Young-diagram inequalities for an SU(4) strip with three sites and 13 squares per cell

For each n ∈ ℤ, the sites aₙ, bₙ and cₙ have four states (colours), P swaps two sites, and

H = Σₙ [P(aₙ, bₙ) + P(aₙ, cₙ) + P(aₙ, aₙ₊₁) + P(bₙ, bₙ₊₁) + P(bₙ, cₙ₊₁) + P(cₙ, bₙ₊₁) + P(cₙ, cₙ₊₁)].

Bound the ground-state energy per cell, e, in exact rationals.

Bounds are rounded outwards (lower ones down, upper ones up), but values after ≈ are rounded to the nearest. The gap and percentages come from the printed bounds.

Averaged over n, let x = ⟨P(aₙ, bₙ) + P(aₙ, cₙ)⟩/2, y = ⟨P(aₙ, aₙ₊₁)⟩, z = ⟨P(bₙ, bₙ₊₁) + P(cₙ, cₙ₊₁)⟩/2 and u = ⟨P(bₙ, cₙ₊₁) + P(cₙ, bₙ₊₁)⟩/2, so that e = 2x + y + 2z + 2u. A block here is two groups of sites, with one coupling inside each and one between them. The sum P(A) of all swaps in a group equals Σ(column − row) over the boxes of its Young diagram, which has at most four rows and is written by row lengths. The swaps across are P(A; B) = P(A ∪ B) − P(A) − P(B), and α⊗β → γ gives the diagrams of A, B and A ∪ B. A block's lowest level, averaged over its images under the lattice's symmetries, is a linear inequality on the means, and a linear program combines these.

Single bonds give x ≥ −1, y ≥ −1, z ≥ −1 and u ≥ −1, so e ≥ −2 − 1 − 2 − 2 = −7. Such blocks of three or four gain nothing in x, y, z and u alone.

Blocks of five sites:
- P(a₁, b₂, c₂, a₃; a₂) is least for [211]⊗[1] → [2111], at −5 + 2 = −3, so x + y ≥ −3/2 (the last optimum had −2).
- P(b₁, c₁, a₂; a₁, b₂) is least for [21]⊗[11] → [2111], at −5 − 0 + 1 = −4, so 3x + y + z + u ≥ −4 (was −6).
- P(b₁, c₁, b₃; b₂, c₂) is least for [21]⊗[11] → [2111], at −5 − 0 + 1 = −4, so z + u ≥ −4/3 (was −2).
Then e = (1/2)(x + y) + (1/2)(3x + y + z + u) + (3/2)(z + u) ≥ −3/4 − 2 − 2 = −19/4 = −4.75. An optimal point is x = −7/12, y = −11/12, z = −1, u = −1/3.

Blocks of six sites:
- P(b₁, c₁, a₂, b₃; b₂, c₂) is least for [211]⊗[2] → [2211], at −5 + 2 − 1 = −4, tied with [22]⊗[11] → [2211], [22]⊗[2] → [222] and [31]⊗[11] → [3111], so 2x + 3z + 3u ≥ −4 (was −31/6).
- P(b₁, c₁, b₃, c₃; b₂, c₂) is least for [211]⊗[2] → [2211], at −5 + 2 − 1 = −4, tied with [22]⊗[11] → [2211], [22]⊗[2] → [222] and [31]⊗[11] → [3111], so z + u ≥ −1 (was −4/3).
Then e = (x + y) + (1/2)(2x + 3z + 3u) + (1/2)(z + u) ≥ −3/2 − 2 − 1/2 = −4. An optimal point is x = −1/2, y = −1, z = −1, u = 0.

Bring in the uncoupled p = ⟨P(aₙ, bₙ₊₁) + P(aₙ, cₙ₊₁) + P(bₙ, aₙ₊₁) + P(cₙ, aₙ₊₁)⟩/4 and q = ⟨P(aₙ, aₙ₊₂)⟩, which must cancel in the end:
- P(a₁, b₂, c₂; b₁, c₁, a₂) is least for [21]⊗[21] → [2211], at −5 − 0 − 0 = −5, so 4x + y + 2z + 2u ≥ −5.
- P(b₁, c₁, a₂, a₃; a₁, b₂) is least for [211]⊗[2] → [2211], at −5 + 2 − 1 = −4, tied with [22]⊗[11] → [2211], [22]⊗[2] → [222] and [31]⊗[11] → [3111], so 3x + y + z + u + p + q ≥ −4.
- 3P(a₁, b₂, a₃; a₂) − P(a₁, b₂, a₃) is least for [111]⊗[1] → [1111], at 3(−6 + 3) − (−3) = −6, tied with [21]⊗[1] → [211] and [3]⊗[1] → [31], so 3x + 6y − 2p − q ≥ −6.
- 2P(a₁, a₃; a₂) − P(a₁, a₃) is least for [11]⊗[1] → [111], at 2(−3 + 1) − (−1) = −3, tied with [2]⊗[1] → [21], so 4y − q ≥ −3.
Then e = (1/73)(4x + y + 2z + 2u) + (12/73)(3x + y + z + u + p + q) + (6/73)(3x + 6y − 2p − q) + (44/73)(2x + 3z + 3u) + (6/73)(4y − q) ≥ −5/73 − 48/73 − 36/73 − 176/73 − 18/73 = −283/73 ≈ −3.8767. An optimal point is x = −41/73, y = −61/73, z = −11/73, u = −59/73, p = −13/73, q = −25/73.

Bring in the uncoupled r = ⟨P(bₙ, cₙ)⟩, which must cancel in the end:
- P(a₁, b₁, c₁, a₂, b₂, c₂) is least in [2211], at −1 − 2 − 3 + 1 = −5, so 4x + y + 2z + 2u + 4p + 2r ≥ −5.
- 4P(a₁, b₂, c₂, a₃; a₂) − P(a₁, b₂, c₂, a₃) is least for [211]⊗[1] → [2111], at 4(−5 + 2) − (−2) = −10, tied with [31]⊗[1] → [311] and [4]⊗[1] → [41], so 8x + 8y − 4p − q − r ≥ −10.
Then e = (4/29)(3x + y + z + u + p + q) + (1/29)(4x + y + 2z + 2u + 4p + 2r) + (2/29)(8x + 8y − 4p − q − r) + (13/29)(2x + 3z + 3u) + (2/29)(4y − q) + (13/29)(z + u) ≥ −16/29 − 5/29 − 20/29 − 52/29 − 6/29 − 13/29 = −112/29 ≈ −3.8621. An optimal point is x = −1/2, y = −25/29, z = −7/29, u = −22/29, p = −11/58, q = −13/29, r = 9/29.

All two-group blocks of up to six among nine consecutive sites (ordered a₁, b₁, c₁, a₂, …), with 12 unknowns, stay at −112/29. The uncoupled p, q and r were picked with hindsight, by trying subsets of the means in this program's certificate.

From above, take products of antisymmetrized blocks. A swap is −1 inside one, and between blocks its mean is the chance of equal colours. Periods of 1, 2, 3 and 4 cells were searched.
- Single sites, repeated every two cells: give colour 1 to a₁, b₂, c₂ and colour 2 to b₁, c₁, a₂. Then x = 0, y = 0, z = 0 and u = 0, so e ≤ 0.
- Pairs, repeated every four cells: antisymmetrize a₂a₃ in colours {1, 2}, b₂b₃ in colours {3, 4}, c₂c₃ in colours {3, 4}, a₄a₅ in colours {3, 4}, b₄b₅ in colours {1, 2} and c₄c₅ in colours {1, 2}. Then x = 0, y = (2×0 − 2×1)/4 = −1/2, z = (4×0 − 4×1)/8 = −1/2 and u = (4×0 + 4×1/2)/8 = 1/4, so e ≤ −1.
- Up to four sites, repeated every four cells: antisymmetrize a₁b₁c₁b₂ in a singlet, a₂c₂a₃b₃ in a singlet and c₃a₄b₄c₄ in a singlet. Then x = (−6×1 + 2×1/4)/8 = −11/16, y = (3×1/4 − 1)/4 = −1/16, z = (−2×1 + 6×1/4)/8 = −1/16 and u = (−3×1 + 5×1/4)/8 = −7/32, so e ≤ −2.

Numerically, weighted clusters of 8 sites certify e ≥ −3.837 (0.4 s for the best cluster tried), and a matrix-product state of bond dimension 32 certifies e ≤ −2.639 (20 s). The gap between the rational bounds −112/29 and −2 is 1.86, about 42% of the best upper bound's depth below the infinite-temperature energy of 1.75.

The matrix-product state has x = −0.442, y = −0.485, z = −0.318, u = −0.318, p = 0.028, q = 0.162 and r = 0.996 (uncertified).

With coupling J on the u bonds, e = 2x + y + 2z + 2Ju. Leaving out the uncoupled pairs, the inequalities above give:

J | optimal x, y, z, u | e ≥
0 to 1/3 | −1, −1/2, −1, 3/4 | −9/2 + (3/2)J
1/3 to 1 | −1/2, −1, −1, 0 | −4
1 to 4 | −1/2, −1, 0, −1 | −2 − 2J